How a potential on P polarizes the rest of HOP

HOP lies in the yz plane, with z pointing from O to P and H on the +y side. It has O–H = 0.97 Å, O–P = 1.64 Å and ∠HOP = 112°. Ĥ is the Coulomb Hamiltonian of 12 electrons (12 more are frozen) in 9 orbitals: 6a′² 7a′² 8a′² 2a″² 9a′² 10a′² of Hartree–Fock (RHF) in cc-pVDZ, and the 3 virtual combinations closest to the STO-3G space. Its rounded integrals define a finite-basis problem, not the continuum one. Energies are in Eh, with totals counted from E(RHF) = −416.108 Eh. The Fock levels are 6a′ −1.384 (76% on O), 7a′ −0.802 (46% on O), 8a′ −0.654 (69% on O), 2a″ −0.551 (90% on O), 9a′ −0.522 (60% on P), 10a′ −0.285 (94% on P), 3a″ 0.107 (90% on P), 11a′ 0.380 (64% on P) and 12a′ 0.557 (55% on H). Percentages are uncertified weights of orbitals on atoms and, below, of vectors in excitations i → a of the RHF determinant (only the largest are listed).

ψ is the lowest of 1316 ¹A′ states (in Cs), with energy E₀. Let O_b be the number of valence electrons on atom b, in Löwdin-orthogonalized projections of the valence STO-3G functions. Adding −εO_a to Ĥ, where a is P, changes ⟨O_b⟩ by εR_b to first order. Bound R_b, first when b is H. Bounds are rounded outwards. Widths are taken from the printed bounds; other table entries, intermediate steps and diagnostics use unrounded values.

As an exception, the self-response's ratio to the uncoupled one comes from the printed numbers. Its range is rounded outwards.

R_b = 2⟨f|K⁻¹|g⟩, where K = Ĥ − E₀, and f and g are the parts of O_aψ and O_bψ orthogonal to ψ. An untimed diagonalization, then verified, supplies ψ and the gap in K ⪰ Δ for each symmetry in which f has a part:
symmetry | states | lowest state | Δ | f consists of | ‖f‖ | ‖g‖ | ⟨f, g⟩
¹A′ | 1315 | 95% 10a′² → 3a″² | 0.161 | 32% 2a″ → 3a″ and 19% 9a′ → 11a′ | 0.686 | 0.6217 | −0.0542

For any x and y, with residuals r = f − Kx and s = g − Ky, J = ⟨f, y⟩ + ⟨x, s⟩ is off by ⟨r|K⁻¹|s⟩. As ‖2K⁻¹ − 1/Δ‖ ≤ 1/Δ, R_b lies in 2J + (⟨r, s⟩ ± ‖r‖‖s‖)/Δ (Barnsley–Robinson). With x = y = 0 this is (−0.05419 ± 0.6860×0.6217)/0.161 ≈ [−2.99, 2.32]. Taking x = f/ω, with f's mean excitation energy ω = 0.861, and y likewise, gives −0.2220 + (−0.01436 ± 0.3163×0.1870)/0.161 ≈ [−0.68, 0.06]. Later rows make J stationary in larger spaces: the span of O_cψ over all atoms c, or excitations of the determinant. Widths are relative to the uncertified R_b = −0.287.
x and y | dimension | ms | 2J | centre shift | ± | R_b | relative width | R_a
x = y = 0 | 0 | 6 | 0 | −0.337 | 2.649 | [−2.99, 2.32] | 1850% | [0.00, 5.85]
x ∝ f, y ∝ g | 1 | 11 | −0.222 | −0.089 | 0.368 | [−0.68, 0.06] | 258% | [1.09, 2.34]
span of all O_cψ | 2 | 10 | −0.222 | −0.187 | 0.354 | [−0.77, −0.05] | 251% | [1.10, 2.32]
singles | 11 | 34 | −0.255 | −0.057 | 1.033 | [−1.35, 0.73] | 725% | [1.04, 4.97]
up to doubles | 105 | 28 | −0.299 | 0.135 | 0.588 | [−0.76, 0.43] | 415% | [1.26, 2.97]
up to triples | 395 | 26 | −0.29 | 0.045 | 0.102 | [−0.35, −0.14] | 73% | [1.36, 1.92]
up to quadruples | 890 | 64 | −0.2872 | 0.0047 | 0.0097 | [−0.293, −0.272] | 7.3% | [1.389, 1.421]
up to quintuples | 1215 | 110 | −0.28685 | 0.00085 | 0.00104 | [−0.2871, −0.2849] | 0.77% | [1.3902, 1.3961]

2J is no bound off the diagonal: it is too high in the row 'x ∝ f, y ∝ g' and too low in 'up to doubles'. The 2 vectors made from the correlated ψ give an interval 1.7 times narrower than the 105 excitations of the determinant.

For all atoms, beside the uncertified sum over uncoupled RHF orbitals:
b | bonds from P | ⟨f, g⟩ | uncoupled | x ∝ f, y ∝ g | span of all O_cψ | up to quintuples | first of all the trial spaces to fix the sign
P | 0 | 0.4706 | 1.238 | [1.09, 2.34] | [1.10, 2.32] | [1.3902, 1.3961] | x ∝ f, y ∝ g
O | 1 | −0.4164 | −1.218 | [−1.79, −0.72] | [−1.82, −0.78] | [−1.1110, −1.1033] | x ∝ f, y ∝ g
H | 2 | −0.0542 | −0.020 | [−0.68, 0.06] | [−0.77, −0.05] | [−0.2871, −0.2849] | span of all O_cψ

Alternation of the sign with the number of bonds provably fails at H. By the best bounds on R_a, the self-response is 1.12 to 1.13 times the uncoupled one.